Onsager's lower bound for Hf⁶⁺

The hafnium ion Hf⁶⁺ has 66 electrons and a fixed nucleus, with H = Σᵢ(−½∇ᵢ² − 72/rᵢ) + W (continuum, nonrelativistic, atomic units), where W sums 1/rᵢⱼ over 2145 pairs. Bound its lowest energy E by replacing W with a one-electron potential.

Bounds are rounded outwards (lower ones down, upper ones up). Gaps and percentages come from the printed numbers.

The Hartree–Fock determinant [Xe] 4f¹² ³H gives E ≤ −14312. Its repulsion, 5243, is a spherical Hartree energy of 5529 less X = 286 for exchange and self-interaction. Dropping W leaves hydrogenic shells with 2, 8, 18, 32 and 6 electrons, so E ≥ −72²(2/2 + 8/8 + 18/18 + 32/32 + 6/50) ≥ −21359.

Smear each electron into a unit cloud ∝ exp(−|x − xᵢ|²/s²). By Newton's theorem two clouds repel by at most 1/rᵢⱼ, and the 66 clouds minus any screening charge σ have positive Coulomb energy, a square that we drop. If σ is a sum of Gaussians with charges q and radii a,

W ≥ Σᵢu(rᵢ) − D,  u(r) = Σq erf(r/√(a² + s²))/r − 1/(√(2π)s),  D = ΣΣqq′/√(π(a² + a′²)).

The electrons are now independent, so E is at least the sum of the 66 lowest levels of −½∇² − 72/r + u, less D. One Gaussian, with q = 50.3, a = 0.22 and s = 0.066, makes u = 50.3 erf(r/√0.052756)/r − 1/(0.066√(2π)) and D = 50.3²/(0.22√(2π)) ≤ 4588.00. Sturm counts bound the levels from below, per electron: 1s² −2351.84, 2s² −418.91, 2p⁶ −415.61, 3s² −98.81, 3p⁶ −93.61, 3d¹⁰ −82.06, 4s² −37.25, 4p⁶ −34.58, 4d¹⁰ −29.12, 5s² −22.62, 5p⁶ −21.50, 4f¹² −21.39, so E ≥ −10619.14 − 4588.00 ≥ −15208.

Mean radii run from 0.021 to 1.3, so let each electron take, at each r, the allowed s that makes u largest. Each row refits the parameters (the first four rows start from the later ones), and its gap is measured from −14312.

Gaussians in σ | total charge | allowed widths | E ≥ | gap | gap/X | seconds
1 | 50.3 | 0.066 | −15208 | 896 | 3.13 | 0.5
5 | 65.96 | 0.053 | −14886 | 574 | 2.01 | 0.6
4 | 66 | 0.032, 0.11 | −14689 | 377 | 1.32 | 0.8
5 | 66.2 | 0.024, 0.057, 0.15 | −14638 | 326 | 1.14 | 0.9
1 | 50.4 | all | −15029 | 717 | 2.51 | 0.4
2 | 61.4 | all | −14633 | 321 | 1.12 | 0.5
3 | 64.4 | all | −14595 | 283 | 0.990 | 1
4 | 65.7 | all | −14591 | 279 | 0.976 | 2
5 | 66 | all | −14589 | 277 | 0.969 | 3

Of the first row's gap, more Gaussians alone remove 36%, free widths alone 20%, and both 69%.

With the single width 0.053, (q, a) = (0.86, 0.053), (5.3, 0.07), (16.2, 0.14), (29.5, 0.41), (14.1, 0.96) gives D ≤ 5180.68 and, per electron, the lower bounds 1s² −2302.46, 2s² −389.91, 2p⁶ −381.49, 3s² −94.03, 3p⁶ −87.73, 3d¹⁰ −73.34, 4s² −26.08, 4p⁶ −23.29, 4d¹⁰ −17.67, 5s² −11.82, 5p⁶ −10.99, 4f¹² −10.39, so E ≥ −9704.38 − 5180.68 ≥ −14886.

The last row's (q, a) = (1.6, 0.02), (5.8, 0.056), (15.8, 0.15), (30.1, 0.41), (12.7, 0.92) gives D ≤ 5540.47 (the unrounded sum of self-energies near 51.1, 240, 664, 882, 69.9 and cross terms near 176, 189, 132, 24.9, 646, 476, 90.2, 1229, 243, 428). At a few radii, with one term for each Gaussian and the smeared electron's self-energy last, adding the terms as rounded:

r | best s | u(r) | screened charge 72 − ru
0.01 | 0.014 | 70 + 112 + 118 + 83 + 16 − 28 = 371 | 68.3
0.03 | 0.019 | 47 + 102 + 116 + 83 + 16 − 21 = 343 | 61.7
0.1 | 0.040 | 16.0 + 55.7 + 100.8 + 80.9 + 15.5 − 10.0 = 258.9 | 46.1
0.3 | 0.094 | 5.3 + 19.3 + 51.8 + 68.9 + 15.0 − 4.2 = 156.1 | 25.2
1 | 0.32 | 1.60 + 5.80 + 15.80 + 29.90 + 10.84 − 1.25 = 62.69 | 9.3
3 | 1.2 | 0.53 + 1.93 + 5.26 + 10.03 + 4.21 − 0.33 = 21.63 | 7.1

Its lowest levels, beside those of the bare nucleus:

subshell | electrons | −72²/2n² | level ≥ | running sum
1s | 2 | −2592 | −2236.94 | −4473.88
2s | 2 | −648 | −371.40 | −5216.68
2p | 6 | −648 | −356.99 | −7358.62
3s | 2 | −288 | −87.25 | −7533.12
3p | 6 | −288 | −80.38 | −8015.40
3d | 10 | −288 | −67.31 | −8688.50
4s | 2 | −162 | −20.20 | −8728.90
4p | 6 | −162 | −17.29 | −8832.64
4d | 10 | −162 | −11.92 | −8951.84
5s | 2 | −104 | −5.41 | −8962.66
4f | 14 | −162 | −4.83 | −9030.28
5p | 4 | −104 | −4.50 | −9048.28

So E ≥ −9048.28 − 5540.47 ≥ −14589, and the gap of 277 is 1.9% of the upper bound's size and 5.3% of the repulsion. Compared with the determinant, the lowest filling has 2 more in 4f, with 2 fewer in 5p. Deleting each Gaussian in turn, without refitting, costs 52, 336, 1036, 1152 and 79.

Evaluating each step in the determinant splits the gap (uncertified):

source | first row | last row
smearing | 357 | 119
square: clouds about their spherical mean | 222 | 153
square: that mean minus σ | 258 | 2
the rest: orbital relaxation, mesh and rounding | 59 | 3

The hole energy, u minus the potential of σ, stands in for exchange. Per electron:

orbital | ⟨r⟩ | s there | exchange | hole energy | ratio
1s | 0.021 | 0.017 | −25.2 | −38.3 | 1.5
2s | 0.089 | 0.037 | −10.3 | −17.9 | 1.7
2p | 0.075 | 0.033 | −10.2 | −19.9 | 2.0
3s | 0.23 | 0.075 | −5.08 | −9.28 | 1.8
3p | 0.22 | 0.072 | −4.94 | −9.73 | 2.0
3d | 0.19 | 0.064 | −4.76 | −10.2 | 2.1
4s | 0.50 | 0.15 | −2.61 | −4.75 | 1.8
4p | 0.51 | 0.15 | −2.45 | −4.73 | 1.9
4d | 0.53 | 0.15 | −2.14 | −4.53 | 2.1
4f | 0.60 | 0.17 | −1.66 | −3.97 | 2.4
5s | 1.2 | 0.41 | −0.849 | −1.81 | 2.1
5p | 1.3 | 0.45 | −0.690 | −1.66 | 2.4

Summed over the determinant's electrons, hole energies overshoot exchange by 26, 73, 92, 70 and 7.7 in shells n = 1, 2, 3, 4 and 5. The gap is 64 times the 5p orbital's binding energy, 4.35, far too coarse for ionization energies.